30 free fermions in a polyomino of 16 squares

· · A · B ·
C · D E F ·
G H I J K L
M N O · · ·
P · · · · ·

A to P are unit squares. Spinless fermions fill the lowest 30 levels λₙ of the continuum −∇² in their union, which has hard walls. Bound each level and the total energy. Which level is sin πx sin πy?

Bounds are rounded outwards (lower ones down, upper ones up). Gaps and percentages come from the printed bounds.

With area 16, the Li–Yau bound on the sum is 2π×30²/16 ≥ 353.4. Cutting the region into rectangles, and freeing each side that isn't entirely wall, lowers every level. A rectangle's levels are π² times the sum of (half-waves/length)² along x and y:

piece | size | hard on | levels/π²
A, B | 1×1 | left, right, top | 1 + (1/2)² = 5/4; too high: 1 + (3/2)² = 13/4
CGMP | 1×4 | left, bottom, top | (1/2)² + (1/4)² = 5/16; (1/2)² + (1/2)² = 1/2; (1/2)² + (3/4)² = 13/16; (1/2)² + 1 = 5/4; (1/2)² + (5/4)² = 29/16; (3/2)² + (1/4)² = 37/16; (1/2)² + (3/2)² = 5/2; (3/2)² + (1/2)² = 5/2; too high: (3/2)² + (3/4)² = 45/16
DEF | 3×1 | left, right | (1/3)² + 0 = 1/9; (2/3)² + 0 = 4/9; 1 + 0 = 1; (1/3)² + 1 = 10/9; (2/3)² + 1 = 13/9; (4/3)² + 0 = 16/9; 1 + 1 = 2; too high: (4/3)² + 1 = 25/9
HINO | 2×2 | bottom | 0 + (1/4)² = 1/16; (1/2)² + (1/4)² = 5/16; 0 + (3/4)² = 9/16; (1/2)² + (3/4)² = 13/16; 1 + (1/4)² = 17/16; 0 + (5/4)² = 25/16; 1 + (3/4)² = 25/16; (1/2)² + (5/4)² = 29/16; (3/2)² + (1/4)² = 37/16; too high: 1 + (5/4)² = 41/16
JKL | 3×1 | right, bottom | (1/6)² + (1/2)² = 5/18; (1/2)² + (1/2)² = 1/2; (5/6)² + (1/2)² = 17/18; (7/6)² + (1/2)² = 29/18; (1/6)² + (3/2)² = 41/18; (1/2)² + (3/2)² = 5/2; (3/2)² + (1/2)² = 5/2; too high: (5/6)² + (3/2)² = 53/18

Hard partitions raise every level:

piece | size | levels/π²
AD | 1×2 | 1 + (1/2)² = 5/4; 1 + 1 = 2; 1 + (3/2)² = 13/4; too high: 2² + (1/2)² = 17/4
B, C, L, P | 1×1 | 1 + 1 = 2; too high: 1 + 2² = 5
EFJK | 2×2 | (1/2)² + (1/2)² = 1/2; (1/2)² + 1 = 5/4; 1 + (1/2)² = 5/4; 1 + 1 = 2; (1/2)² + (3/2)² = 5/2; (3/2)² + (1/2)² = 5/2; 1 + (3/2)² = 13/4; (3/2)² + 1 = 13/4; too high: (1/2)² + 2² = 17/4
GHIMNO | 3×2 | (1/3)² + (1/2)² = 13/36; (2/3)² + (1/2)² = 25/36; (1/3)² + 1 = 10/9; 1 + (1/2)² = 5/4; (2/3)² + 1 = 13/9; 1 + 1 = 2; (4/3)² + (1/2)² = 73/36; (1/3)² + (3/2)² = 85/36; (2/3)² + (3/2)² = 97/36; (4/3)² + 1 = 25/9; (5/3)² + (1/2)² = 109/36; 1 + (3/2)² = 13/4; (5/3)² + 1 = 34/9; (4/3)² + (3/2)² = 145/36; (1/3)² + 2² = 37/9; too high: 2² + (1/2)² = 17/4

Crouzeix–Raviart levels μₙ on triangles of diameter at most h give 1/λₙ ≤ 1/μₙ + (0.1893h)² (Liu). This proves λ₃₅ ≥ 37.5, which lets the Lehmann–Goerisch method turn 34 piecewise polynomial Ritz functions into lower bounds. Level by level, there are four lower bounds and two upper ones:

n | ≥ cut | ≥ enclosing 6×5 box | ≥ Liu | ≥ Lehmann | ≤ Ritz | ≤ partitioned
1 | 0.61 | 0.66 | 2.85 | 2.87029 | 2.87031 | 3.57
2 | 1.09 | 1.49 | 3.57 | 3.59128 | 3.59129 | 4.94
3 | 2.74 | 1.85 | 5.42 | 5.45715 | 5.45718 | 6.86
4 | 3.08 | 2.67 | 6.84 | 6.88534 | 6.88536 | 10.97
5 | 3.08 | 2.86 | 9.24 | 9.32897 | 9.32900 | 12.34
6 | 4.38 | 3.82 | 9.45 | 9.53676 | 9.53679 | 12.34
7 | 4.93 | 4.04 | 10.20 | 10.28933 | 10.28937 | 12.34
8 | 4.93 | 4.64 | 10.54 | 10.61928 | 10.61931 | 12.34
9 | 5.55 | 4.78 | 11.68 | 11.76586 | 11.76588 | 14.26
10 | 8.01 | 5.96 | 13.33 | 13.42082 | 13.42084 | 19.74
11 | 8.01 | 6.02 | 13.64 | 13.73388 | 13.73390 | 19.74
12 | 9.32 | 6.59 | 14.38 | 14.48539 | 14.48542 | 19.74
13 | 9.86 | 7.24 | 15.01 | 15.11801 | 15.11804 | 19.74
14 | 10.48 | 7.41 | 16.17 | 16.27901 | 16.27903 | 19.74
15 | 10.96 | 7.93 | 16.98 | 17.11265 | 17.11268 | 19.74
16 | 12.33 | 8.43 | 18.98 | 19.17289 | 19.17294 | 19.74
17 | 12.33 | 8.78 | 19.60 | 19.73920 | 19.73921 | 20.02
18 | 12.33 | 10.14 | 19.97 | 20.16720 | 20.16724 | 23.31
19 | 14.25 | 10.26 | 20.92 | 21.14308 | 21.14314 | 24.68
20 | 15.42 | 10.40 | 21.98 | 22.24079 | 22.24088 | 24.68
21 | 15.42 | 10.70 | 22.88 | 23.15319 | 23.15329 | 26.60
22 | 15.90 | 10.96 | 24.01 | 24.24391 | 24.24406 | 27.42
23 | 17.54 | 11.44 | 24.88 | 25.18143 | 25.18160 | 29.89
24 | 17.88 | 12.33 | 25.57 | 25.86204 | 25.86225 | 32.08
25 | 17.88 | 13.17 | 27.23 | 27.54452 | 27.54483 | 32.08
26 | 19.73 | 13.42 | 28.14 | 28.50018 | 28.50058 | 32.08
27 | 22.48 | 13.82 | 29.40 | 29.77460 | 29.77518 | 32.08
28 | 22.82 | 14.25 | 29.70 | 30.13168 | 30.13223 | 37.29
29 | 22.82 | 14.48 | 30.67 | 31.12140 | 31.12237 | 39.76
30 | 24.67 | 15.01 | 31.91 | 32.36659 | 32.36779 | 40.58

Below, bracketing sums the cut and partitioned columns, and the finer Liu row and the last row sum theirs. The other rows are separate runs. Rows with a polynomial degree use Lehmann–Goerisch and Ritz, on meshes that are plain or graded towards the re-entrant corners. Liu's totals are compared with the last upper bound.

method | size | total ≥ | total ≤ | gap/upper | time
bracketing | 6 and 7 pieces | 350 | 651 | 46% | –
Liu, h = 0.35 | 716 edges | 470.0 | – | 13% | 0.1 s
Liu, h = 0.088 | 12080 edges | 535.1 | – | 1.1% | 2.5 s
degree 2 | 205 functions | no bound, as Ritz value 34 is 40.03 | 568.6 | – | 20 ms
degree 3 | 499 functions | 527 | 543 | 2.9% | 60 ms
degree 3, graded | 1213 functions | 536.3 | 541.8 | 1.0% | 0.1 s
degree 5, graded | 5531 functions | 540.8367 | 540.8420 | 0.00098% | 0.8 s

The function sin πx sin πy vanishes on every grid line, so 2π² = 19.739… is an exact level. Only the enclosure of λ₁₇ contains it, so it is that level, and simple. It has 16 nodal domains, where Courant's theorem allows 17.